A particle in a polyiamond of 40 triangles

·· ·· ·· ·· ·· ▼A ▲B ▼C ·· ·· ·· ·· ··
·· ▲D ▼E ▲F ▼G ▲H ▼I ▲J ▼K ▲L ·· ·· ··
·· ▼M ▲N ▼O ▲P ▼Q ▲R ▼S ▲T ▼U ▲V ▼W ··
▼X ▲Y ▼Z ▲a ▼b ▲c ▼d ▲e ▼f ▲g ▼h ▲i ▼j
·· ·· ·· ·· ▲k ▼l ▲m ▼n ·· ·· ·· ·· ··

These equilateral triangles of side 1 are joined along their common edges. Bound the lowest eigenvalue λ₁ of the continuum −∇² with hard walls. Then enclose the next levels.

Bounds are rounded outwards (lower ones down, upper ones up), and the tabulated levels μ are rounded down. Gaps and ratios come from the printed bounds.

The area is 10√3, so Faber–Krahn gives λ₁ ≥ 1.048. Along the three lattice directions, chord lengths ℓ are at most (7, 4, 4) in b, c, d, e and f; (6, 4, 4) in P, Q, R, S and T; (5, 4, 4) in H, I and J. Each chord costs at least π²/ℓ², |∇ψ|² is 2/3 of the three squared derivatives' sum, and no triangle, listed or not, has a smaller Σ1/ℓ² than the first, so λ₁ ≥ (2π²/3)(1/49 + 1/16 + 1/16) ≥ 0.9567.

Crouzeix–Raviart functions are linear on each triangle and match only at edge midpoints. Their lowest level μ obeys μu = 16u − 4s, where s sums u over the other edges of an edge's two triangles. By Collatz–Wielandt, the largest s/u for any positive u on the 48 inner edges bounds μ from below:

edge | u | s | s/u ≤
AB | 15 | 15 + 39 = 54 | 3.600
BC | 15 | 15 + 39 = 54 | 3.600
BI | 39 | 15 + 15 + 57 + 55 = 142 | 3.642
DE | 9 | 9 + 23 = 32 | 3.556
DM | 9 | 9 + 22 = 31 | 3.445
EF | 23 | 9 + 31 + 44 = 84 | 3.653
FG | 31 | 23 + 44 + 44 = 111 | 3.581
FO | 44 | 23 + 31 + 43 + 63 = 160 | 3.637
GH | 44 | 31 + 57 + 72 = 160 | 3.637
HI | 57 | 39 + 44 + 72 + 55 = 210 | 3.685
HQ | 72 | 44 + 57 + 78 + 86 = 265 | 3.681
IJ | 55 | 39 + 57 + 38 + 67 = 201 | 3.655
JK | 38 | 55 + 67 + 18 = 140 | 3.685
JS | 67 | 55 + 38 + 83 + 70 = 246 | 3.672
KL | 18 | 38 + 28 = 66 | 3.667
LU | 28 | 18 + 51 + 32 = 101 | 3.608
MN | 22 | 9 + 43 + 29 = 81 | 3.682
NO | 43 | 44 + 22 + 29 + 63 = 158 | 3.675
NZ | 29 | 22 + 43 + 16 + 24 = 105 | 3.621
OP | 63 | 44 + 43 + 78 + 66 = 231 | 3.667
PQ | 78 | 72 + 63 + 66 + 86 = 287 | 3.680
Pb | 66 | 63 + 78 + 41 + 61 = 243 | 3.682
QR | 86 | 72 + 78 + 83 + 83 = 316 | 3.675
RS | 83 | 67 + 86 + 83 + 70 = 306 | 3.687
Rd | 83 | 86 + 83 + 70 + 66 = 305 | 3.675
ST | 70 | 67 + 83 + 51 + 57 = 258 | 3.686
TU | 51 | 28 + 70 + 57 + 32 = 187 | 3.667
Tf | 57 | 70 + 51 + 53 + 35 = 209 | 3.667
UV | 32 | 28 + 51 + 15 + 22 = 116 | 3.625
VW | 15 | 32 + 22 = 54 | 3.600
Vh | 22 | 32 + 15 + 19 + 13 = 79 | 3.591
XY | 5 | 16 | 3.200
YZ | 16 | 29 + 5 + 24 = 58 | 3.625
Za | 24 | 29 + 16 + 41 = 86 | 3.584
ab | 41 | 66 + 24 + 61 = 151 | 3.683
bc | 61 | 66 + 41 + 70 + 47 = 224 | 3.673
cd | 70 | 83 + 61 + 47 + 66 = 257 | 3.672
cl | 47 | 61 + 70 + 19 + 23 = 173 | 3.681
de | 66 | 83 + 70 + 53 + 37 = 243 | 3.682
ef | 53 | 57 + 66 + 37 + 35 = 195 | 3.680
en | 37 | 66 + 53 + 17 = 136 | 3.676
fg | 35 | 57 + 53 + 19 = 129 | 3.686
gh | 19 | 22 + 35 + 13 = 70 | 3.685
hi | 13 | 22 + 19 + 4 = 45 | 3.462
ij | 4 | 13 | 3.250
kl | 19 | 47 + 23 = 70 | 3.685
lm | 23 | 47 + 19 + 17 = 83 | 3.609
mn | 17 | 37 + 23 = 60 | 3.530

So μ ≥ 16 − 4×306/83 = 104/83, from RS. Liu's bound 1/λ₁ ≤ 1/μ + (0.1893h)² allows for what such functions miss on triangles of side h. With h = 1 it gives λ₁ ≥ 1.199. From above, take a continuous piecewise linear ψ with these values on the lattice with h = 1/2, where dots lie on the wall:

                     ·   ·   ·   ·   ·
                       ·   1   1   ·
         ·   ·   ·   ·   ·   4   ·   ·   ·
       ·   3   5   7   9  10  10   7   5   ·
     ·   2   6  10  14  16  17  15  11   6   ·   ·   ·
       ·   4  10  14  18  20  19  16  11   6   2   ·
 ·   ·   ·   6  11  15  18  19  17  13   8   4   ·   ·   ·
   ·   0   2   5   8  12  15  15  11   7   4   1   0   ·
     ·   ·   ·   ·   ·   8  10   7   ·   ·   ·   ·   ·
                   ·   2   5   4   ·
                 ·   ·   ·   ·   ·

With Σψ² = 6270 and Σψψ′ = 16947 over neighbouring pairs, λ₁ ≤ 32(18810 − 16947)/(18810 + 16947) ≤ 1.668. On finer meshes, the same two methods give:

h | edges | μ | lower | upper | gap/upper | time
1/2 | 216 | 1.4489 | 1.430 | 1.657 | 14% | 10 ms
1/4 | 912 | 1.5012 | 1.496 | 1.581 | 5.4% | 20 ms
1/8 | 3744 | 1.5224 | 1.521 | 1.555 | 2.2% | 70 ms
1/16 | 15168 | 1.531 | 1.530 | 1.545 | 0.97% | 2.0 s (also bounding λ₂ to λ₉)

The finest mesh also proves λ₂ ≥ ρ = 2.99. For a normalized trial state u of energy Λ < ρ and a field σ with div σ = −Λu, let η² = ∫|σ − ∇u|². Lehmann–Goerisch gives 1/λ₁ ≤ 1/Λ + ρη²/(Λ²(ρ − Λ)).

degree | triangles | η² | lower | upper Λ | gap/upper | time
2 | 160 | 0.025 | 1.504 | 1.555 | 3.3% | 20 ms
4 | 160 | 0.0064 | 1.528 | 1.542 | 0.91% | 40 ms
2 | 316, graded | 0.0033 | 1.5335 | 1.54036 | 0.45% | 30 ms
4 | 472, graded | 3.0×10⁻⁵ | 1.537425 | 1.5374876 | 0.0041% | 0.1 s

With λ₇ ≥ 8.03 and six trial states of degree 4, the matrix form of the same bound gives:

level | Liu, h = 1/16 | lower | upper | upper over λ₁'s
2 | 2.994 | 3.00210 | 3.00219 | 1.95
3 | 4.335 | 4.35519 | 4.35557 | 2.83
4 | 4.782 | 4.80716 | 4.80769 | 3.13
5 | 7.055 | 7.0792 | 7.0805 | 4.61
6 | 7.174 | 7.1992 | 7.2010 | 4.68